A moment hierarchy for spins 1 on a polyhedron of 4 triangles and 12 quadrilaterals

All 16 sites have spin s = 1. H = Σ J Sᵢ·Sⱼ over 30 bonds:
J = 1 on the path 1–2–…–16, 1–3, 1–9, 2–8, 3–7, 3–16, 4–13, 4–15, 5–7, 6–13, 7–12, 8–11, 9–16, 10–12, 12–16, 14–16
It has 4.3×10⁷ states and 8 site symmetries. Enclose its ground-state energy E₀.

Bounds are rounded outwards (lower ones down, upper ones up). Gaps and percentages come from the printed bounds.

Luttinger–Tisza. As a matrix, J + diag(μ) ⪰ 0 for μ = 2.03 on {1,2,5,6,10,11,14,15}, 3.42 on {3,7,12,16} and 3.33 on {4,8,9,13}. Then H + ½Σ μSᵢ² is a sum of squares, and E₀ ≥ −½Σ μ s(s+1) = −½(8×2.03×2 + 4×3.42×2 + 4×3.33×2) ≥ −43.240. With s² instead, unentangled states have ⟨H⟩ ≥ −21.620.

Or split H into solvable pieces and their symmetry images, and add up the minima. S(A) sums the spins on the sites A:
  0.5 S₄·S(3,5,13,15) ≥ −0.5×1×(4 + 1) = −2.5; likewise S₈·S(2,7,9,11), S₉·S(1,8,10,16) and S₁₃·S(4,6,12,14)
  S(3,12)·S(7,16) ≥ −2×(2 + 1) = −6
  0.5 S₄·S(3,5,15) ≥ −0.5×1×(3 + 1) = −2; likewise S₈·S(2,7,11), S₉·S(1,10,16) and S₁₃·S(6,12,14)
  0.5 S(1,2,3)² ≥ 0; likewise S(5,6,7)², S(10,11,12)² and S(14,15,16)²
Pairs in several pieces get their full J: 2×0.5 = 1 on 1–9, 3–4, 4–13 (and pairs equivalent by symmetry). Subtract the squares' s(s+1) terms, 6×2 = 12. So E₀ ≥ −4×2.5 − 6 − 4×2 − 12 = −36. Luttinger–Tisza's optimum would make S(3,12)·S(7,16) ≈ −7.1, below its minimum.

From above, couple spins of sizes a and b to c (a ⊗ b → c), step by step. In a coupled state Sᵢ acts as gᵢS(A) (projection theorem), with g = 1 at first. Joining A to B adds the energy K times the product S(A)·S(B), where K = Σ J gᵢgⱼ over the bonds between them:
  Align S(2,9) to 2: g = 1/2.
  Align S(4,6) to 2: g = 1/2.
  Align S(7,16) to 2: g = 1/2.
  Align S(8,10) to 2: g = 1/2.
  Align S(12,14) to 2: g = 1/2.
  Align S(13,15) to 2: g = 1/2.
  S(4,6) with S₅, 2 ⊗ 1 → 1: product (2 − 6 − 2)/2 = −3, K = 2×1×(1/2) = 1, energy −3; g scales by (6 − 3)/2 = 3/2 and −1/2.
  S₁ with S(2,9), 1 ⊗ 2 → 1: product (2 − 2 − 6)/2 = −3, K = 2×1×(1/2) = 1, energy −3; g scales by (2 − 3)/2 = −1/2 and 3/2.
  S(4,5,6) with S(13,15), 1 ⊗ 2 → 1: product (2 − 2 − 6)/2 = −3, K = 3×1×(1/2)×(3/4) = 1.125, energy −3.375; g scales by (2 − 3)/2 = −1/2 and 3/2.
  S(1,2,9) with S₁₁, 1 ⊗ 1 → 2: product (6 − 2 − 2)/2 = 1, K = 0, energy 0; g scales by 1/2 and 1/2.
  S(1,2,9,11) with S(8,10), 2 ⊗ 2 → 0: product (0 − 6 − 6)/2 = −6, K = 3×1×(3/8)×(1/2) + 2×1×(1/2)×(1/2) = 1.0625, energy −6.375.
  S₃ with S(7,16), 1 ⊗ 2 → 1: product (2 − 2 − 6)/2 = −3, K = 2×1×(1/2) = 1, energy −3; g scales by (2 − 3)/2 = −1/2 and 3/2.
  S(3,7,16) with S(4,5,6,13,15), 1 ⊗ 1 → 2: product (6 − 2 − 2)/2 = 1, K = 1×(−1/2)×(−3/8) + 1×(1/4)×(3/4) + 1×(−3/8)×(3/4) + 1×(3/4)×(3/4) = 21/32, energy 21/32; g scales by 1/2 and 1/2.
  S(3…7,13,15,16) with S(12,14), 2 ⊗ 2 → 0: product (0 − 6 − 6)/2 = −6, K = 6×1×(3/8)×(1/2) = 1.125, energy −6.75.
So E₀ ≤ −3×3 − 3.375 − 6.375 + 21/32 − 6.75 = −795/32, with S = 0.

Matrix-product states of spin 0 keeping 10, 30, 100 and 300 multiplets (6 s) certify E₀ ≤ −27.952, −28.141, −28.155 and −28.155. From below, minimize ⟨H⟩ over moments that obey ⟨O†O⟩ ≥ 0 for O in a growing span of operators, and two commutator conditions that any ground state meets. Quadratics are Sᵢ·Sⱼ, Sᵢ×Sⱼ and the symmetric traceless tensors SᵢᵃSⱼᵇ (also with i = j). Gaps are relative to the best trial energy, −28.155:
  the identity and the 16 spins, which is Luttinger–Tisza with the best μ (21 moments, <0.1 s): E₀ ≥ −43.123, gap 53%
  + quadratics on the 30 bonds (260 moments, 0.1 s): E₀ ≥ −29.895, gap 6.2%
  + quadratics on 80 pairs within distance 2 (838 moments, 1 s): E₀ ≥ −29.364, gap 4.3%
  + quadratics on all 120 pairs (997 moments, 3 s): E₀ ≥ −29.282, gap 4.0%
  + ⟨[H, Sᵢ·Sⱼ×Sₖ]⟩ = 0 (997 moments, 2 s): E₀ ≥ −29.237, gap 3.8%
  + ⟨[O†, [H, O]]⟩ ≥ 0 (997 moments, 9 s): E₀ ≥ −29.074, gap 3.3%
So −1.8172 ≤ E₀/16 ≤ −1.7596. Entanglement gains at least −21.62 + 28.155 = 6.535, and the enclosure's width, 0.919, is 14% of that.

The quadratics gain 13.841 in reaching −29.282. That bound falls to −30.524 (9% of the gain lost) without Sᵢ·Sⱼ, falls to −35.600 (46% of the gain lost) without Sᵢ×Sⱼ and falls to −29.292 (under 1% of the gain lost) without the tensors.

Uncertified mean ⟨Sᵢ·Sⱼ⟩ in the last relaxation (trial state in brackets), for 46 of the 120 pairs:
  distance 1: −1.080 (−0.822) on 4 pairs like 1–2, −0.585 (−0.640) on 8 pairs like 1–3, −1.317 (−1.330) on 8 pairs like 1–9, −0.856 (−0.753) on 4 pairs like 3–4, −1.119 (−1.130) on 4 pairs like 3–7, −0.818 (−0.788) on 2 pairs like 4–13
  distance 2: 0.248 (0.229) on 8 pairs like 1–4
  distance 3: −0.135 (−0.225) on 8 pairs like 1–5
The pieces' gap of 28% arises as the trial state's unrounded correlations give 0.5 S₄·S(3,5,13,15) ≈ −2.10 against −2.5, S(3,12)·S(7,16) ≈ −4.5 against −6, 0.5 S₄·S(3,5,15) ≈ −1.71 against −2 and 0.5 S(1,2,3)² ≈ 0.90 against 0.

With ⟨H⟩ at most the trial energy, quadratics and commutators certify that in any ground state ⟨Sᵢ·Sⱼ⟩, averaged over the 8 pairs like 1–3, is in [−0.957, −0.206], out of [−2, 1]. Likewise S(S+1) ≤ 5.5, so the total spin is at most 1.